Casimir bounds for Fe₁₂ as a 12-site fragment of the face-centred cubic lattice

All 12 sites are Fe³⁺ (s = 5/2). H = Σ J Sᵢ·Sⱼ over 30 bonds (model values, cm⁻¹):
J = 20 on 1–2, 1–3, 1–4, 1–5, 2–3, 2–4, 2–7, 3–5, 3–7, 3–9, 4–5, 4–6, 4–7, 4–8, 4–10, 5–7, 5–9, 5–10, 5–11, 6–8, 6–10, 7–9, 7–10, 7–12, 8–10, 9–11, 9–12, 10–11, 10–12, 11–12
Bound E₀, the lowest of its 2.2×10⁹ energies, by splitting H into solvable pieces.

Bounds, including those in the coupled state's steps, are rounded outwards (lower ones down, upper ones up). Gaps, the slack and its shares come from the printed numbers.

If H is a sum of pieces, E₀ is at least the sum of their lowest eigenvalues. S(A) sums the spins on the sites A, so S(A)² = Σ s(s+1) + 2Σ Sᵢ·Sⱼ. Two such spins of sizes a and b, coupled to c (written a ⊗ b → c), have S(A)·S(B) = [c(c+1) − a(a+1) − b(b+1)]/2. Images are under the 8 symmetries generated by (6 8), (1 2)(5 7)(11 12) and (1 11)(2 12)(3 9)(4 10).

Minimizing each bond, E₀ ≥ −30×20×(5/2)×(5/2 + 1) = −5250. That would need S₄·S(1,2,5,6,7,8,10) = −7×8.75 = −61.25, below its minimum −46.25.

A star is a site with some of its neighbours. A linear program shares the couplings among stars:
  10 S₄·S(1,2,5,6,7,8,10) ≥ −10×(5/2)×(35/2 + 1) = −462.5; likewise S₁₀·S(4…8,11,12)
  10 S₅·S(1,3,4,7,9,10,11) ≥ −10×(5/2)×(35/2 + 1) = −462.5; likewise S₇·S(2,3,4,5,9,10,12)
  10 S₃·S(1,2,5,7,9) ≥ −10×(5/2)×(25/2 + 1) = −337.5; likewise S₉·S(3,5,7,11,12)
  10 S₁·S(2,3,4,5) ≥ −10×(5/2)×(10 + 1) = −275; likewise S₂·S(1,3,4,7), S₁₁·S(5,9,10,12) and S₁₂·S(7,9,10,11)
  10 S₆·S(4,8,10) ≥ −10×(5/2)×(15/2 + 1) = −212.5; likewise S₈·S(4,6,10)
Pairs in several pieces get their full J: 2×10 = 20 on 1–2, 1–3, 1–4, 1–5, 3–5, 3–9, 4–5, 4–6, 4–10, 5–7, 6–8 (and pairs equivalent by symmetry). So E₀ ≥ −2×462.5 − 2×462.5 − 2×337.5 − 4×275 − 2×212.5 = −4050. No weights do better: ⟨Sᵢ·Sⱼ⟩ = −8.75 on 1–2; −6.25 on 1–3, 1–4, 1–5, 3–9, 4–5, 4–10, 5–7, 6–8; −7.5 on 3–5, 4–6 (and images) obeys all such inequalities at this energy. But it makes S(3,5,7,9)² = 35 + 2×(−4×7.5 − 2×6.25) = −50, below its minimum 0.

Adding triangles and tetrahedra:
  10 S(3,5,7,9)² ≥ 0
  10 S(4,6,8,10)² ≥ 0
  10 S(1,2,3)² ≥ 10×(1/2)×(3/2) = 7.5; likewise S(9,11,12)²
  10 S(1,4,5)² ≥ 10×(1/2)×(3/2) = 7.5; likewise S(2,4,7)², S(5,10,11)² and S(7,10,12)²
Subtract the squares' s(s+1) terms, 260×8.75 = 2275. So E₀ ≥ 2×7.5 + 4×7.5 − 2275 = −2230. Bicliques such as S(1,7)·S(2,3,4,5) gain nothing.

S(A)², S(B)² and S(A)·S(B) commute, so mixed pieces are solvable too, bonded or not:
  10 S₁·S(2,3,4,5) + 2.5 S(2,3,4,5)² is least at 5/2 ⊗ 5 → 5/2: 10×(−15) + 2.5×30 = −75 [4 images]
  5 S(1,5)·S(3,4) + 5 S(1,5)² − 2.5 S(3,4)² is least at 3 ⊗ 5 → 2: 5×(−18) + 5×12 − 2.5×30 = −105 [4 images]
  10 S(3,9)·S(5,7) + 10 S(3,9)² + 2 S(5,7)² is least at 3 ⊗ 5 → 2: 10×(−18) + 10×12 + 2×30 = 0
  10 S(4,6,8,10)² ≥ 0
  10 S(4,10)·S(5,7) + 8 S(5,7)² is least at 5 ⊗ 3 → 2: 10×(−18) + 8×12 = −84
  −5 S₁·S₇ ≥ −5×(5/2)×(5/2) = −31.25; likewise S₂·S₅, S₅·S₁₂ and S₇·S₁₁
Pairs in several pieces get their full J: 2×10 = 20 on 1–2, 1–5; 10 + 2×5 = 20 on 1–3, 1–4, 3–5, 4–5; 5 − 5 = 0 on 1–7; 2×5 − 2×5 = 0 on 3–4; 16 + 4 = 20 on 5–7 (and pairs equivalent by symmetry). Subtract the squares' s(s+1) terms, 140×8.75 = 1225. So E₀ ≥ −4×75 − 4×105 − 84 − 4×31.25 − 1225 = −2154.

Any state's mean energy bounds E₀ from above. A collinear state with 3, 4, 9, 10 down frustrates 1–2, 1–5, 2–7, 3–9, 4–10, 5–7, 5–11, 6–8, 7–12, 11–12 and gives −20×125 + 10×125 = −1250. In a coupled state Sᵢ acts as gᵢS(A) (projection theorem), with g = 1 at first. Joining A to B adds the energy K times the product S(A)·S(B), where K = Σ J gᵢgⱼ over the bonds between them:
  Align S(1,7,11) to 15/2: g = 1/3.
  Align S(2,5,12) to 15/2: g = 1/3.
  Align S(3,4,10) to 15/2: g = 1/3, inner bonds 20×6.25 = 125.
  S(1,7,11) with S(2,5,12), 15/2 ⊗ 15/2 → 8: product (72 − 63.75 − 63.75)/2 = −27.75, K = 7×20×(1/3)×(1/3) = 140/9, energy −1295/3; g scales by 1/2 and 1/2.
  S(1,2,5,7,11,12) with S₆, 8 ⊗ 5/2 → 21/2: product (120.75 − 72 − 8.75)/2 = 20, K = 0, energy 0; g scales by (72 + 20)/120.75 = 16/21 and 5/21.
  S(1,2,5,6,7,11,12) with S₉, 21/2 ⊗ 5/2 → 8: product (72 − 120.75 − 8.75)/2 = −28.75, K = 4×20×(8/63) = 640/63, energy −18400/63; g scales by (120.75 − 28.75)/72 = 23/18 and −5/18.
  S(1,2,5,6,7,9,11,12) with S₈, 8 ⊗ 5/2 → 21/2: product (120.75 − 72 − 8.75)/2 = 20, K = 20×(115/378) = 1150/189, energy 23000/189; g scales by (72 + 20)/120.75 = 16/21 and 5/21.
  S(1,2,5…9,11,12) with S(3,4,10), 21/2 ⊗ 15/2 → 3: product (12 − 120.75 − 63.75)/2 = −86.25, K = 12×20×(1472/11907)×(1/3) + 2×20×(920/3969)×(1/3) + 2×20×(5/21)×(1/3) + 20×(−40/189)×(1/3) = 8360/567, energy < −1271.69.
So E₀ ≤ 125 − 1295/3 − 18400/63 + 23000/189 − 1271.69 < −1748.7, with S = 3.

method | certified E₀ | relative gap to −1849.7
30 bonds | ≥ −5250.0 | 184%
+ 584 stars | ≥ −4050.0 | 119%
+ 27 triangles and tetrahedra | ≥ −2230.0 | 21%
+ 101 bicliques | ≥ −2230.0 | 21%
15 pieces as above | ≥ −2154.0 | 16%
best mixed pieces found on pairs, ≤ 6 connected sites, stars or bicliques (0.2 s) | ≥ −2037.9 | 10%
SDP, ⟨O†O⟩ ≥ 0 for O linear in the spins (21 moments, <0.1 s) | ≥ −2274.1 | 23%
SDP, O quadratic (498 moments, 0.6 s) | ≥ −1907.0 | 3.1%
collinear | ≤ −1250.0 | 32%
coupled | ≤ −1748.7 | 5.5%
matrix-product state (80 multiplets kept, S = 3, 12 s) | ≤ −1849.7 | 0

Uncertified ⟨Sᵢ·Sⱼ⟩, averaged over images, in the matrix-product state (coupled state in brackets): −4.02 (−3.08) on 1–2, −3.65 (−3.60) on 1–3, −2.90 (−3.55) on 1–4, −3.65 (−3.08) on 1–5, −2.74 (−3.60) on 3–5, −1.00 (6.08) on 3–9, −3.59 (−3.55) on 4–5, −6.51 (−6.75) on 4–6, 4.75 (6.25) on 4–10, −2.23 (−3.08) on 5–7, 6.25 (6.08) on 6–8. The last split's slack, −1849.7 + 2154 = 304.3, divides among its pieces by how far their means in that state (from unrounded correlations) exceed their minima:
piece | mean | minimum | share with images
5 S(1,5)·S(3,4) + 5 S(1,5)² − 2.5 S(3,4)² | −83.4 | −105 | 28%
10 S(3,9)·S(5,7) + 10 S(3,9)² + 2 S(5,7)² | 71 | 0 | 23%
10 S(4,6,8,10)² | 49 | 0 | 16%
10 S(4,10)·S(5,7) + 8 S(5,7)² | −39 | −84 | 15%
10 S₁·S(2,3,4,5) + 2.5 S(2,3,4,5)² | −65.9 | −75 | 12%
−5 S₁·S₇ | −27.1 | −31.25 | 5%
Rounding makes the shares total 99%.